The second electron miniband of a nonpolar GaN/AlGaN superlattice with four layers in 9 nm

At zero in-plane momentum, an electron's envelope u(z) has H = −(d/dz) p (d/dz) + V, with p = (38.1/m) meV nm² for a relative mass m. These model layers repeat without end:

layer | material | d (nm) | V (meV) | m
1 | Al0.25Ga0.75N | 0.5 | 400 | 0.23
2 | GaN | 4 | 0 | 0.2
3 | Al0.25Ga0.75N | 0.5 | 400 | 0.23
4 | Al0.1Ga0.9N | 4 | 160 | 0.21

Enclose miniband 2 for all Bloch vectors, in meV.

All bounds are rounded outwards (lower ones down, upper ones up). Widths, gaps and percentages come from the printed bounds.

A free (Neumann) cut lets u jump, so it can only lower the levels. A hard (Dirichlet) one forces u = 0, and can only raise them. Neither leaves any dependence on the Bloch vector. Cutting all four interfaces leaves boxes with levels V + p(jπ/d)², from j = 0 if free and j = 1 if hard. Here p ≈ 165.652, 190.50, 165.652, 181.429 and pπ²/d² ≈ 6539.7, 117.51, 6539.7, 111.91. Rounded outwards, the free levels start 0, 117, 160 and the hard ones 118, 272, 471.

Cutting through the middles of layers 1 and 3 leaves two wells.

between layers | lowest free levels ≥ | lowest hard levels ≤
1 and 3 | 33.1, 167.7, 455.8 | 91.0, 364.1
3 and 1 | 182.0 | 247.3, 509.1

Sorted, these put miniband 2 in [167.7, 247.3] and miniband 3 above 182.0, which doesn't separate them.

Each level is certified by a count. A layer's solution with end values u and w gives ⟨H − E⟩ = a(u² + w²) − 2buw, where q = √(|E − V|/p), a = pq cot qd and b = pq/sin qd (hyperbolic if E < V). Adding these forms gives an exact Schur complement, a cyclic matrix in which neighbouring interfaces couple by −b (the last by +b if u is antiperiodic). So the levels below E number Σ ⌊qd/π⌋, over layers with E > V, plus that matrix's negative pivots (Wittrick–Williams).

By Floquet theory the bottom of miniband 2 is the second antiperiodic level. At E = 177, with p and q unrounded in the later columns:

layer | E − V | q | qd | a | b
1 | −223 | 1.1603 | 0.580 | 367.663 | 313.426
2 | 177 | 0.9639 | 3.856 | 211.885 | −280.381
3 | −223 | 1.1603 | 0.580 | 367.663 | 313.426
4 | 17 | 0.3061 | 1.224 | 20.044 | 59.043

From the interface before layer 1, the diagonal is 387.707, 579.548, 579.548, 387.707 and the corner entry 59.043. These rounded entries have pivots 388, 326, 339, 0.60, of the same signs as the exact ones, so the count is 1 + 0 = 1 and the bottom is above 177.

The top of miniband 2 is the second periodic level. At E = 212.5:

layer | E − V | q | qd | a | b
1 | −187.5 | 1.0639 | 0.532 | 361.98 | 316.18
2 | 212.5 | 1.0562 | 4.225 | 106.73 | −227.76
3 | −187.5 | 1.0639 | 0.532 | 361.98 | 316.18
4 | 52.5 | 0.5379 | 2.152 | −64.07 | 116.75

From the interface before layer 1, the diagonal is 297.91, 468.71, 468.71, 297.91 and the corner entry −116.75. These rounded entries have pivots 298, 133, 79.1, −0.48, of the same signs as the exact ones, so the count is 1 + 1 = 2 and the top is below 212.5.

Bisecting on the same count gives the levels for each choice of cut:

cut at | bottom ≥ | top ≤ | excess over the last row's width | time
every interface | 117 | 272 | 338% | –
every barrier | 167.7 | 247.3 | 125% | 0.3 s
middle of layer 1 only | 176.4 | 216.6 | 14% | 69 ms on average
middle of layer 2 only | 58 | 213 | 338% | –
middle of layer 3 only | 176.4 | 216.6 | 14% | –
middle of layer 4 only | 177.06 | 212.45 | none to these digits | –
no cut | 177.06 | 212.45 | – | 55 ms

With no cut, the bottom is also at most 177.07 and the top at least 212.44, so the width lies in [35.37, 35.39]. Miniband 1 ends in [58.74, 58.75], so the gap below lies in [118.31, 118.33]. Miniband 3 starts in [217.48, 217.49], so the gap above lies in [5.03, 5.05].